Weighted cluster bounds for the t–J model on the hyperkagome lattice at n = 1/4

Spin-½ electrons move on an infinite three-dimensional lattice with sites A, B, C, D, E and F in each cell, and the operators c are projected so that no site is doubly occupied. Each cell's bonds, with the far end's cell offset in brackets, are A–B, A–C, A–D, B–C, B–E, C–F, D–B(1,0,0), D–E(1,0,0), E–C(0,1,0), E–F(0,1,0), F–A(0,0,1), F–D(0,0,1). Each site has four bonds.

  H = Σ_bonds [−t T_ij + J(S_i·S_j − (1/4) n_i n_j)],

with T_ij = Σ_σ (c†_iσ c_jσ + h.c.), n_i = n_i↑ + n_i↓ and S_i the spin at i. Here t = −1 and J = 0.3. There are n = 1/4 electrons per site, or 3/2 per cell, and e is the ground-state energy per site. How well do clusters of 2 to 10 sites bound e from below?

Bounds are rounded outwards (lower ones down, upper ones up), and a tiny safety margin can shift even round values. Unless stated otherwise, gaps and percentages come from the printed numbers.

Single bonds. First write H as a sum of two-site operators h.
  12 per cell: h = T_12 + 0.3 S_1·S_2 − 0.075 n_1 n_2. With N = 0 to 2 electrons the lowest levels are 0, −1 and −0.3.
A bond holds N = 1/2 on average, and the cheapest mixture has N = 0 and 1, with weights 1/2 and 1/2, so e ≥ 2 × [1/2 × (0) + 1/2 × (−1)] = −1.0000.

Upper bounds come from trial states. Uncorrelated sites, filled at random, have energy −3/320. A Fermi sea with one fixed spin direction on each site (a net spin of 0.12 per site) gives e ≤ −0.499715. Separate rods holding 19/24 of the bonds, in matrix-product states of bond dimension 50, give e ≤ −0.465955. A gap is the distance from a lower bound to −0.499715, relative to the energy −3/320 + 0.499715 = 0.490340 gained over the uncorrelated sites.

Anderson's clusters. Averaging a ground state over the lattice's symmetries keeps its energy and gives equivalent terms equal means. All sites are equivalent. So if a cluster operator h has the same total coefficient, for each type of term, as one cell of H − μ Σ n_i, then 6e − 1.5μ = ⟨h⟩, which is at least the lowest level λ of h over all sectors of particle number and Sᶻ. Each bound has its own best μ, and a cluster's means refer to a mixture of the lowest states of h with the right density. The table gives the lower bound on e when each total is shared equally, and when the shares are optimized. Sites are named by position, so B100 is site B of cell (1,0,0).
row | sites | shape | bonds | largest sector | equal weights | optimized | gap | seconds
(a) | A000 B000 C000 | triangle | 3 | 6 | −0.500001 | −0.500001 | 0.058% | <0.1
(b) | A000 B000 C000 D000 | triangle, one dangling site | 4 | 12 | −0.740598 | −0.500001 | 0.058% | <0.1
(c) | D000 A100 B100 C100 E100 | two triangles | 6 | 30 | −0.603851 | −0.500001 | 0.058% | <0.1
(d) | A000 D000 B100 E100 C110 F110 | two triangles, one dangling site | 7 | 90 | −0.668048 | −0.500001 | 0.058% | 0.2
(e) | D010 E100 A110 B110 C110 E110 F110 | three triangles | 9 | 210 | −0.608721 | −0.500001 | 0.058% | 0.3
(f) | A000 D000 A100 B100 C100 E100 C110 F110 | three triangles, one dangling site | 10 | 560 | −0.677499 | −0.500001 | 0.058% | 0.7
(g) | D011 E101 F110 A111 B111 C111 D111 E111 F111 | four triangles | 12 | 1680 | −0.619017 | −0.500001 | 0.058% | 1
(h) | A000 D000 B100 E100 A110 B110 C110 F110 A111 D111 | four triangles, one dangling site | 13 | 4200 | −0.648363 | −0.500001 | 0.058% | 5
With equal weights (b), (c), (d), (e), (f), (g) and (h) each lose to some smaller cluster. Once optimized, all rows tie.

Number the sites as listed, from 1. Row (b) has bonds 12 13 14 23. In its certificate, at μ = −2, h is the sum over rows of the coefficient times the average of the operators.
operators | equal share | mean at equal shares (uncertified) | optimized coefficient, rounded
T_ij, total 12:
  T_12, T_13 | 1/2 | −0.45 | 8
  T_14 | 1/4 | −0.76 | 0
  T_23 | 1/4 | 0.18 | 4
S_i·S_j, total 3.6:
  S_1·S_2, S_1·S_3 | 1/2 | 0.00 | 2.725
  S_1·S_4 | 1/4 | 0.00 | −0.03
  S_2·S_3 | 1/4 | 0.00 | 0.905
n_i n_j, total −0.9:
  n_1 n_2, n_1 n_3 | 1/2 | 0.00 | −0.681
  n_1 n_4 | 1/4 | 0.00 | 0.007
  n_2 n_3 | 1/4 | 0.00 | −0.226
n_i, total 12:
  n_1 | 1/4 | 0.56 | 4
  n_2, n_3 | 1/2 | 0.09 | 8
  n_4 | 1/4 | 0.26 | 0
With 0, 1, 2, … electrons the lowest levels are about 0.000, 0.000, −0.0003, −0.0002, 9.96. The proved minimum gives e ≥ [−0.000334 − 2 × 1.5]/6 ≥ −0.500056. A separate certificate, not shown, has less rounded coefficients, and its own minimum over all particle numbers gives −0.500001. Equal weights let ⟨T_23⟩ exceed ⟨T_14⟩ by 0.94, and the optimum brings both to about −0.25. Site 4 ends up nearly unused.

Reweighting (b) gains 0.240597, or 99.9% of its gap at equal weights. By the unrounded bounds of separate runs, reweighting only T_ij gives 51% of that gain, only n_i gives 48%, only S_i·S_j gives under 1% and only n_i n_j gives under 1%. Reweighting all but T_ij gives 48%, all but n_i gives 51%, all but S_i·S_j gives 95% and all but n_i n_j gives 98%.

Result: −0.500001 ≤ e ≤ −0.499715, a gap of 0.058%. The lower bound comes from the separate certificate for row (b).